Order of two Bloch levels at H in a body-centred cubic lattice with space group Ia3̄

A particle in the infinite continuum has H = −∇² + V, with

V = 6 C₁
C₁ = cos 3x sin y sin 2z + cyclic

Lengths are in units of a/2π and energies of (2πħ/a)²/2m, for a cube of side a. Reciprocal vectors G = (h, j, l) have integer entries with h + j + l even, and |G|² = h² + j² + l².

At Bloch vector k = (1, 0, 0), sector A is even under (x, y, z) → (−x, y, z + π) and (−x, −y, −z), and odd under (x + π, −y, z). Sector B is even under (x, y + π, −z), and odd under (−x, y, z + π) and (x + π, −y, z). Bound their lowest levels, E_A and E_B, and Δ = E_B − E_A. “+ cyclic” adds the two images, under x → y → z → x, of all the terms before it in its sum.

Bounds are rounded outwards (lower ones down, upper ones up), and each term in a sum's upper bound is rounded up. Percentages and bounds on Δ come from the printed numbers.

Term by term V ≥ −(6×3) = −18, and subdividing the cell proves V ≥ v = −13.7.

Sector A has symmetrized waves of kinetic energy 1, 3, 5, …, of which six are needed.

function | kinetic energy t | mean square
f₁ = cos x | 1 | 1/2
f₂ = cos 2x sin y sin 2z | 9 | 1/8
f₃ = sin x cos 3y sin z | 11 | 1/8
f₄ = sin 2x sin 2y cos 3z | 17 | 1/8
f₅ = sin 3x cos 3y sin z | 19 | 1/8
f₆ = cos 4x sin y sin 2z | 21 | 1/8

C₁f₁ = (1/2) f₂ + (1/2) f₃ + (1/2) f₄ + (1/2) f₅ + (1/2) f₆
Vf₁ = 3 f₂ + 3 f₃ + 3 f₄ + 3 f₅ + 3 f₆

So f₁ has energy θ = 1, and squared couplings (after normalization) w₂ = 3²/4 = 2.25, w₃ = 3²/4 = 2.25, w₄ = 3²/4 = 2.25, w₅ = 3²/4 = 2.25 and w₆ = 3²/4 = 2.25. W = V − v is nonnegative with mean 13.7 in f₁, so Cauchy–Schwarz gives W ≥ |Wf₁⟩⟨Wf₁|/⟨f₁, Wf₁⟩ (Aronszajn). This rank-one term lifts the lowest level of −∇² + v from −12.7 to at least E, for any E between that and the next level, −10.7, at which Σ w/(t + v − E) ≤ 13.7²/(E + 12.7) − 13.7. At E = −10.71 the left side is 2.25/6.01 + 2.25/8.01 + 2.25/14.01 + 2.25/16.01 + 2.25/18.01 ≤ 0.375 + 0.281 + 0.161 + 0.141 + 0.125 = 1.083 and the right is at least 80.616, so E_A ≥ −10.71. V averages 0 in f₂, so f₁ + u f₂ has energy (1 + 1.5 u + 2.25 u²)/(1 + 0.25 u²), and u = −0.36 gives E_A ≤ 0.73.

Sector B starts at t = 1, 3, 5, …, of which seven are needed.

function | t | mean square
g₁ = sin x | 1 | 1/2
g₂ = sin 2x sin y sin 2z | 9 | 1/8
g₃ = cos x cos 3y sin z | 11 | 1/8
g₄ = sin 2y cos 3z | 13 | 1/4
g₅ = cos 2x sin 2y cos 3z | 17 | 1/8
g₆ = cos 3x cos 3y sin z | 19 | 1/8
g₇ = sin 4x sin y sin 2z | 21 | 1/8

C₁g₁ = −(1/2) g₂ + (1/2) g₃ + (1/2) g₄ − (1/2) g₅ − (1/2) g₆ + (1/2) g₇
Vg₁ = −3 g₂ + 3 g₃ + 3 g₄ − 3 g₅ − 3 g₆ + 3 g₇

Here θ = 1, and w₂ = 3²/4 = 2.25, w₃ = 3²/4 = 2.25, w₄ = 3²/2 = 4.5, w₅ = 3²/4 = 2.25, w₆ = 3²/4 = 2.25 and w₇ = 3²/4 = 2.25. Now W has mean 13.7, and E = −10.71 lies between −12.7 and −10.7. The sum is 2.25/6.01 + 2.25/8.01 + 4.5/10.01 + 2.25/14.01 + 2.25/16.01 + 2.25/18.01 ≤ 0.375 + 0.281 + 0.450 + 0.161 + 0.141 + 0.125 = 1.533, against 13.7²/1.99 − 13.7 ≥ 80.616, so E_B ≥ −10.71. V averages 0 in g₄, so g₁ + u g₄ has energy (1 + 3 u + 6.5 u²)/(1 + 0.5 u²), and u = −0.24 gives E_B ≤ 0.64.

So far −11.44 ≤ Δ ≤ 11.35, which leaves the order open. Now let P project on a sector's n functions of least kinetic energy, listed above or not. Ritz's upper bound ignores the rest. Schur's lower bound keeps the couplings to them, but lowers V to −13.7 among them. Aronszajn's lowers W = V + 13.7 ≥ 0 to WP(PWP)⁻¹PW, and also bounds the second level, which Temple's inequality needs.

sector | n | Ritz (upper) | Schur | Aronszajn | Temple | (upper − best lower)/splitting | time
A | 1 | 1.00 | −10.71 | −10.71 | no bound | 3220% | 4 ms
A | 5 | 1.00 | −5.64 | −5.07 | no bound | 1669% | 5 ms
A | 12 | 0.40 | −2.27 | −1.79 | no bound | 602% | 6 ms
A | 30 | −0.13 | −0.40 | −0.36 | −3.53 | 63% | 10 ms
A | 74 | −0.262 | −0.283 | −0.282 | −0.827 | 5.5% | 26 ms
A | 165 | −0.27753 | −0.27805 | −0.27803 | −0.30396 | 0.14% | 94 ms
A | 278 | −0.277962 | −0.277975 | −0.277975 | −0.278927 | 0.0036% | 0.3 s
B | 1 | 1.00 | −10.71 | −10.71 | no bound | 3220% | 4 ms
B | 5 | 1.00 | −5.65 | −5.10 | no bound | 1677% | 5 ms
B | 12 | 0.41 | −3.08 | −2.55 | no bound | 814% | 7 ms
B | 30 | −0.52 | −0.72 | −0.70 | −2.09 | 49% | 10 ms
B | 74 | −0.618 | −0.650 | −0.648 | −1.078 | 8.2% | 27 ms
B | 165 | −0.64135 | −0.64169 | −0.64168 | −0.65124 | 0.091% | 95 ms
B | 278 | −0.641620 | −0.641640 | −0.641640 | −0.642419 | 0.0055% | 0.3 s

Hence −0.363678 ≤ Δ ≤ −0.363645, and B is lower. Among all the levels at this k (uncertified), E_A is shared by bands 4 to 6 and E_B is shared by bands 1 to 3.

First-order perturbation theory gives Δ = 0, missing the splitting. Second order gives 1 − 2.25/8 − 2.25/10 − 2.25/16 − 2.25/18 − 2.25/20 ≈ 0.116 for A, which is provably too high, by about 108% of |Δ|. For B it gives 1 − 2.25/8 − 2.25/10 − 4.5/12 − 2.25/16 − 2.25/18 − 2.25/20 ≈ −0.259, which is provably too high, by about 105% of |Δ|.

Against E_B ≈ −0.64, at n = 12 the Ritz value, 0.41, is 1.05 too high and the Schur bound, −3.08, is 2.44 too low. The omitted part of the state has mean kinetic energy 17 and mean potential −3 (uncertified), where the bound assumes −13.7. Giving every omitted function the least of their kinetic energies, 13, makes the Schur bound −4.37, which multiplies its error by 1.5. Using the floor −18 instead makes the Schur bound −6.12, which multiplies its error by 2.2.